Bounds on the magnetization curve of the spin-1/2 Heisenberg antiferromagnet on a 1/10-depleted square lattice, J = (1/2, 1, 1, 1/4)

Spins 1/2 sit on an infinite square lattice with 1/10 of its sites removed. Its 2D cell has nine sites (A, B1 to B4, C1 to C4), and C3(−1,0) is C3 shifted by (−1,0) cells. Each cell's 16 bonds form four symmetry classes:
class 1, J₁ = 1/2: A–B1, A–B2, A–B3, A–B4 (making four-arm stars)
class 2, J₂ = 1: B1–C3(−1,0), B2–C2, B3–C4, B4–C1 (making dimers)
class 3, J₃ = 1: B1–C1, B2–C3(−1,0), B3–C2, B4–C4 (making dimers)
class 4, J₄ = 1/4: B1–C4(−1,0), B2–C1(0,1), B3–C3, B4–C2(0,−1) (making dimers)
H = Σ J Sᵢ·Sⱼ − h Σ Sᶻᵢ counts each bond once, with ħ = 1. Bound the ground-state energy per site e at every h ≥ 0, and the field h* at which all spins become polarized.

Decimal bounds and ranges are rounded outwards (lower ends down, upper ends up). Gaps and the trial energy's size come from the rounded bounds.

Let c₁, c₂, c₃, c₄ be the mean of ⟨S·S⟩ over each class, and m that of ⟨Sᶻ⟩, which by site letter is m = (1/9)m(A) + (4/9)m(B) + (4/9)m(C). Then e = (2/9)c₁ + (4/9)c₂ + (4/9)c₃ + (1/9)c₄ − hm. A piece with total spin T has Tᶻ ≤ T, so any rising line under its levels, plotted against T, is an operator inequality in Tᶻ. Averaged over the piece's symmetry copies, it holds for these means in any state. S₁, S₂, … are a piece's spins as listed, and a sum of spins shares its letter with its quantum number.

The bond A–B1 has levels −3/4, 1/4 at T = 0, 1, so c₁ ≥ max[−3/4, m(A) + m(B) − 3/4].
The bond B1–C3(−1,0) likewise gives c₂ ≥ max[−3/4, m(B) + m(C) − 3/4].
The bond B1–C1 likewise gives c₃ ≥ max[−3/4, m(B) + m(C) − 3/4].
The bond B1–C4(−1,0) likewise gives c₄ ≥ max[−3/4, m(B) + m(C) − 3/4].
(a) On the three-arm star {B1, A, C1, C3(−1,0)}, K = S₂+S₃+S₄ and T = S₁+K give S₁·K = (1/2)T(T+1) − (1/2)K(K+1) − 3/8. Its lowest level for each T is −3/4, −5/4, 3/4 at T = 0, 1, 2, and Tᶻ averages to m(A) + m(B) + 2m(C). So
  c₁ + c₂ + c₃ ≥ max[−5/4, 2m(A) + 2m(B) + 4m(C) − 13/4].
(b) The three-arm star {B1, C1, C3(−1,0), C4(−1,0)} has the levels of (a), and Tᶻ averages to m(B) + 3m(C). So
  c₂ + c₃ + c₄ ≥ max[−5/4, 2m(B) + 6m(C) − 13/4].
(c) On the square {A, C1, B1, B4} (opposite corners first), K = S₁+S₂, L = S₃+S₄ and T = K+L give K·L = (1/2)T(T+1) − (1/2)L(L+1) − (1/2)K(K+1). Its lowest level for each T is −2, −1, 1 at T = 0, 1, 2, and Tᶻ averages to m(A) + 2m(B) + m(C). So
  2c₁ + c₂ + c₃ ≥ max[−2, m(A) + 2m(B) + m(C) − 2, 2m(A) + 4m(B) + 2m(C) − 3].
(d) On the two-arm star {B1, C1, C3(−1,0)}, K = S₂+S₃ and T = S₁+K give S₁·K = (1/2)T(T+1) − (1/2)K(K+1) − 3/8. Its lowest level for each T is −1, 1/2 at T = 1/2, 3/2, and Tᶻ averages to m(B) + 2m(C). So
  c₂ + c₃ ≥ max[−1, (3/2)m(B) + 3m(C) − 7/4].

Minimizing e under these, with c₁ ≤ 1/4, c₂ ≤ 1/4, c₃ ≤ 1/4, c₄ ≤ 1/4, |m(A)| ≤ 1/2, |m(B)| ≤ 1/2 and |m(C)| ≤ 1/2, gives a broken line:
h | optimal c₁, c₂, c₃, c₄ | optimal m(A), m(B), m(C) | e ≥
0 to 1 | −1/4, −1/2, −1/2, −1/4 | 1/4, 0, 1/4 | −19/36 − (5/36)h
1 to 17/12 | −1/8, −1/2, −1/2, −1/4 | 1/2, 0, 1/4 | −1/2 − (1/6)h
17/12 to 13/6 | −5/36, −5/12, −5/12, −5/12 | 1/2, 1/18, 5/18 | −145/324 − (11/54)h
13/6 to 31/12 | −3/20, −7/20, −7/20, −7/20 | 1/2, 1/10, 3/10 | −23/60 − (7/30)h
above 31/12 | 1/4, 1/4, 1/4, 1/4 | 1/2, 1/2, 1/2 | 11/36 − (1/2)h
As e is concave in h, and its slope is at least −1/2, only the corners need proof, each by a positive combination of the inequalities:
  h = 0: e = (2/9)(c₁ + c₂ + c₃) + (1/9)(c₂ + c₃ + c₄) + (1/9)(c₂ + c₃) ≥ −5/18 − 5/36 − 1/9 = −19/36
  h = 1: e = (1/18)(c₂ − m(B) − m(C)) + (1/18)(c₃ − m(B) − m(C)) + (1/9)(c₂ + c₃ + c₄) + (1/9)(2c₁ + c₂ + c₃ − m(A) − 2m(B) − m(C)) + (5/54)(c₂ + c₃) + (1/27)(2c₂ + 2c₃ − 3m(B) − 6m(C)) ≥ −1/24 − 1/24 − 5/36 − 2/9 − 5/54 − 7/54 = −2/3
  h = 17/12: e = (5/108)(−m(A)) + (4/27)(c₂ − m(B) − m(C)) + (4/27)(c₃ − m(B) − m(C)) + (1/9)(c₂ + c₃ + c₄) + (1/9)(2c₁ + c₂ + c₃ − m(A) − 2m(B) − m(C)) + (1/27)(2c₂ + 2c₃ − 3m(B) − 6m(C)) ≥ −5/216 − 1/9 − 1/9 − 5/36 − 2/9 − 7/54 = −53/72
  h = 13/6: e = (7/54)(−m(A)) + (7/27)(c₂ − m(B) − m(C)) + (7/27)(c₃ − m(B) − m(C)) + (1/9)(c₄ − m(B) − m(C)) + (1/9)(2c₁ + c₂ + c₃ − m(A) − 2m(B) − m(C)) + (1/27)(2c₂ + 2c₃ − 3m(B) − 6m(C)) ≥ −7/108 − 7/36 − 7/36 − 1/12 − 2/9 − 7/54 = −8/9
  h = 31/12: e = (17/108)(c₁ − m(A) − m(B)) + (13/36)(c₂ − m(B) − m(C)) + (13/36)(c₃ − m(B) − m(C)) + (1/9)(c₄ − m(B) − m(C)) + (7/108)(c₁ + c₂ + c₃ − 2m(A) − 2m(B) − 4m(C)) + (1/108)(2c₂ + 2c₃ − 3m(B) − 6m(C)) ≥ −17/144 − 13/48 − 13/48 − 1/12 − 91/432 − 7/216 = −71/72

Trial states give upper bounds. In the cone state the spins have azimuth 0° at A, 180° at B1, 180° at B2, 180° at B3, 180° at B4, 0° at C1, 0° at C2, 0° at C3, 0° at C4 in every cell, and one polar angle θ. So e ≤ −(11/36) sin²θ + (11/36) cos²θ − (1/2)h cos θ, which is least at cos θ = (9/22)h, up to 1.
State 1 has each class-2 bond at its lowest level with T = Tᶻ = 0, and the other spins up: c₁ = 0, c₂ = −3/4, c₃ = 0, c₄ = 0 and m = 1/18, so e ≤ −1/3 − (1/18)h.
State 2 has all spins up: c₁ = 1/4, c₂ = 1/4, c₃ = 1/4, c₄ = 1/4 and m = 1/2, so e ≤ 11/36 − (1/2)h.

The pieces are added one at a time below. Gaps are relative to 0.333, the size of the trial energy at h = 0. The last column is what the inequalities allow once e is at most the trial energy, before that is rounded.
h | e ≥ from bonds | with (a) | with (b) | with (c) | with (d) | e ≤ | gap | m over its saturated value
0 | −0.917 | −0.695 | −0.584 | −0.584 | −0.528 | −0.333 (state 1) | 59% | ≤ 0.51
0.5 | −0.945 | −0.723 | −0.612 | −0.612 | −0.598 | −0.361 (state 1) | 71% | ≤ 0.60
1 | −0.973 | −0.750 | −0.695 | −0.684 | −0.667 | −0.407 (cone) | 78% | ≤ 0.74
1.5 | −1.000 | −0.806 | −0.788 | −0.757 | −0.754 | −0.535 (cone) | 66% | 0.01 to 0.84
2 | −1.028 | −0.889 | −0.880 | −0.858 | −0.855 | −0.714 (cone) | 42% | 0.18 to 0.94
2.5 | −1.056 | −0.973 | −0.973 | −0.967 | −0.967 | −0.944 (state 2) | 6.9% | 0.38 to 1.00

Above h = 31/12 the lower bound equals the polarized state's energy, so h* ≤ 31/12. The cone is lower than that state up to h = 22/9. Small tilts εu, with u = −4, 6, 6, 6, 6, −5, −5, −5, −5 on A, B1, B2, B3, B4, C1, C2, C3, C4, do better. As Σ(uᵢ − uⱼ)² is 400, 484, 484 and 484 by class, they change a cell's energy by ε²/2 times hΣSᵢuᵢ² − ΣJSᵢSⱼ(uᵢ − uⱼ)² = 130h − 1289/4, which is negative for h < 1289/520. So 2.478 ≤ h* ≤ 2.584.